A donor in a flat parabolic wire and a perpendicular magnetic field

The confinement has ω_x = 0.25, and B = 1 lies along z. In effective atomic units and without spin, H = ½(p + A)² + 0.03125x² − 1/r, with A = (0, x). Enclose E, the lowest level with odd parity under (x, y) → (−x, −y), in the 2D continuum.

Bounds, including intermediate ones, are rounded outwards (lower ones down, upper ones up). Gaps and percentages come from the printed numbers.

Expanded, H = H₀ − 1/r with H₀ = ½p² + 0.53125x² + x p_y. Its normal modes have Ω⁴ − 1.0625Ω² = 0, or Ω = 0 and 1.0308. So its spectrum in the sector starts at E₀ ≈ 0.5154.

By the diamagnetic inequality, 0.499(p + A)² − 1/r ≥ −2/0.998. The rest of H is at least 0.0056, so E ≥ −1.9985. Giving 0.027p² to the attraction puts its level n = 3/2 at −(2/9)/0.054. Then H₀ − 0.027p² has Ω⁴ − 1.00513Ω² = 0, or Ω = 0 and 1.00256, so it's at least 0.5012. Together, E ≥ −3.6141. From above, the trial function r e^(−λr) with n, m = 3/2, −1 has ⟨H⟩ = 0.5λ² − (2/3)λ − 0.5 + (85/64)/λ², and λ = 1.5 gives E ≤ 0.2153.

To prove E ≥ ε, show that H − ε has no negative eigenvalue. For a share t of the kinetic energy, write H − ε = [t(p² + λ²)/2 − 1/r] + W. The bracket is diagonal in the Sturmians, which are Coulomb functions with the common exponent λ and ⟨1/r⟩ = 1. Its entries are tλn − 1, with n = radial nodes + |m| + ½, so only the first few are negative. If W ≥ 0, then W ≥ WP(PWP)⁻¹PW for any projector P (Aronszajn), and with P on a few Sturmians that leaves a finite matrix.

Now P takes all Sturmians with n ≤ N. The upper bound is Rayleigh–Ritz's in the same shells, with its own λ, and both are checked in interval arithmetic.
N | functions | λ | t | lower | upper | gap/binding | seconds, given λ
3/2 | 2 | 9 | 0.05 | −1.7 | 0.13 | 2.7 | 0.01
5/2 | 4 | 6.5 | 0.055 | −0.67 | 0.02 | 1.0 | 0.01
7/2 | 8 | 6.5 | 0.046 | −0.47 | −0.084 | 0.57 | 0.01
11/2 | 18 | 5 | 0.055 | −0.198 | −0.146 | 0.076 | 0.01
15/2 | 32 | 5 | 0.0537 | −0.1701 | −0.1607 | 0.014 | 0.02
21/2 | 60 | 5 | 0.0534 | −0.1661 | −0.16448 | 0.0024 | 0.03
29/2 | 112 | 5 | 0.0533 | −0.16520 | −0.164900 | 4.4e-4 | 0.05
41/2 | 220 | 4 | 0.054 | −0.1649227 | −0.16492039 | 3.4e-6 | 0.07
57/2 | 420 | 5 | 0.053 | −0.1649205170 | −0.1649205143 | 4.0e-9 | 0.3
With E₀ ≈ 0.515388203202, the binding energy obeys 0.6803087175 ≤ E₀ − E ≤ 0.6803087203, and relative gaps use its lower end. The earlier lower bounds fall short of the best upper one by 270% (diamagnetic inequality) and 507% (shared kinetic energy).

Keeping only the lowest angular momenta, at N = 29/2 and the same λ, with t searched afresh:
max abs(m) | its weight in ψ at N = 57/2 (uncertified) | lower | upper
1 | 0.8958 | none found | −0.045
3 | 0.0928 | −0.1712 | −0.145
5 | 0.0100 | −0.1667 | −0.1613
7 | 0.0012 | −0.16568 | −0.16424
9 | 1.4e-4 | −0.16539 | −0.16478

The best Ritz function's moments (uncertified), with the first trial's in brackets, are ⟨1/r⟩ ≈ 0.810 (1.00), ⟨x²⟩ ≈ 1.18 (1.11), ⟨y²⟩ ≈ 1.50 (1.11) and ⟨L_z⟩ ≈ −0.849 (−1.00).

Other levels, bounded the same way:
sector | level | lower | upper | level − E ≥ | ≤
even m | 1 | −1.94981 | −1.94980 | −1.78489 | −1.78487

The sector's lowest level of H + gx² is concave in g, and its slope is the mean ⟨x²⟩. So the chords between lower bounds at ±g and E ≤ −0.1649205143 enclose that mean.
g | lower at g | lower at −g | mean ≥ | ≤
0.009 | −0.1544797105 | −0.1757754997 | 1.160 | 1.207
0.0009 | −0.1638586137 | −0.1659865527 | 1.1798 | 1.1845
0.00009 | −0.1648141415 | −0.1650269338 | 1.18192 | 1.18244